A hexagon in the magnetic field B = 1.5

The vertices are (0, 0), (4, 0), (6, 4), (5, 4), (2, 3) and (0, 2). Bound the lowest eigenvalue λ₁ of the continuum (−i∇ − A)², with curl A = B and hard walls.

Bounds, including that on |A|, are rounded outwards (lower ones down, upper ones up). Percentages come from the printed bounds.

The flux is 1.5×15.5/2π = 3.70 quanta. Take A = B(0.1x − 0.6y + 0.8, 0.4x − 0.1y − 1.1).

corner | A/B | squared
(0, 0) | (0.8, −1.1) | 1.85
(4, 0) | (1.2, 0.5) | 1.69
(6, 4) | (−1, 0.9) | 1.81
(5, 4) | (−1.1, 0.5) | 1.46
(2, 3) | (−0.8, −0.6) | 1
(0, 2) | (−0.4, −1.3) | 1.85

So |A| ≤ 1.37B, and by the triangle inequality no √λₙ moves faster than 1.37 per unit of B. If the bound so carried for level n exceeds Ritz value n − 1, Lehmann–Goerisch restores tight lower bounds below n. Each step thus spends at least one level. At B = 0, where Lehmann–Goerisch starts the chain from Liu's bound on a higher level, 1.5106 ≤ λ₁ ≤ 1.5107. Each row carries one bound to the next field, checks it against the Ritz value below it, and encloses λ₁ there.

at the old B | new B | carried bound | Ritz | λ₁
λ₂₄ ≥ 24.06 | 0.01 | (√24.06 − 0.0137)² ≥ 23.92 | λ₂₃ ≤ 23.59 | 1.510 to 1.511
λ₂₃ ≥ 23.05 | 0.07 | (√23.05 − 0.0822)² ≥ 22.26 | λ₂₂ ≤ 21.91 | 1.511 to 1.512
λ₂₁ ≥ 21.31 | 0.09 | (√21.31 − 0.0274)² ≥ 21.05 | λ₂₀ ≤ 20.76 | 1.512 to 1.513
λ₂₀ ≥ 20.58 | 0.1 | (√20.58 − 0.0137)² ≥ 20.45 | λ₁₉ ≤ 20.16 | 1.512 to 1.513
λ₁₉ ≥ 19.99 | 0.23 | (√19.99 − 0.1781)² ≥ 18.42 | λ₁₈ ≤ 18.24 | 1.521 to 1.522
λ₁₈ ≥ 18.11 | 0.27 | (√18.11 − 0.0548)² ≥ 17.64 | λ₁₇ ≤ 17.50 | 1.525 to 1.526
λ₁₇ ≥ 17.34 | 0.29 | (√17.34 − 0.0274)² ≥ 17.11 | λ₁₆ ≤ 16.93 | 1.528 to 1.529
λ₁₆ ≥ 16.82 | 0.34 | (√16.82 − 0.0685)² ≥ 16.26 | λ₁₅ ≤ 16.15 | 1.534 to 1.535
λ₁₅ ≥ 15.98 | 0.43 | (√15.98 − 0.1233)² ≥ 15.00 | λ₁₄ ≤ 14.92 | 1.549 to 1.550
λ₁₄ ≥ 14.80 | 0.51 | (√14.80 − 0.1096)² ≥ 13.96 | λ₁₃ ≤ 13.87 | 1.564 to 1.565
λ₁₃ ≥ 13.80 | 0.56 | (√13.80 − 0.0685)² ≥ 13.29 | λ₁₂ ≤ 13.19 | 1.575 to 1.576
λ₁₂ ≥ 13.12 | 0.64 | (√13.12 − 0.1096)² ≥ 12.33 | λ₁₁ ≤ 12.28 | 1.595 to 1.596
λ₁₁ ≥ 12.21 | 0.8 | (√12.21 − 0.2192)² ≥ 10.72 | λ₁₀ ≤ 10.60 | 1.642 to 1.643
λ₁₀ ≥ 10.57 | 0.82 | (√10.57 − 0.0274)² ≥ 10.39 | λ₉ ≤ 10.33 | 1.649 to 1.650
λ₉ ≥ 10.28 | 0.91 | (√10.28 − 0.1233)² ≥ 9.504 | λ₈ ≤ 9.419 | 1.680 to 1.681
λ₈ ≥ 9.396 | 1.07 | (√9.396 − 0.2192)² ≥ 8.100 | λ₇ ≤ 8.049 | 1.744 to 1.745
λ₇ ≥ 8.032 | 1.17 | (√8.032 − 0.137)² ≥ 7.274 | λ₆ ≤ 7.183 | 1.788 to 1.789
λ₆ ≥ 7.172 | 1.31 | (√7.172 − 0.1918)² ≥ 6.181 | λ₅ ≤ 6.134 | 1.856 to 1.857
λ₅ ≥ 6.127 | 1.44 | (√6.127 − 0.1781)² ≥ 5.277 | λ₄ ≤ 5.242 | 1.925 to 1.926
λ₄ ≥ 5.228 | 1.5 | (√5.228 − 0.0822)² ≥ 4.858 | λ₃ ≤ 3.862 | 1.95908 to 1.95910

After 20 steps with 671 quintic functions (4.9 s), 1.95908 ≤ λ₁ ≤ 1.95910, a width of 0.0045% of the magnetic shift, which is about 1.95910 − 1.5106 = 0.4485. Also 2.760 ≤ λ₂ ≤ 2.761 and 3.861 ≤ λ₃ ≤ 3.862. The Landau bound λ₁ ≥ B reaches 77% of λ₁, and the diamagnetic bound, which is the field-free 1.5106, reaches 77%. Uncertified, the field-free state has the position covariance C ≈ [0.696, 0.155; 0.155, 0.364], so its shift B² det C/tr C ≈ 0.487 in the best linear gauge is 1.09 times the true one.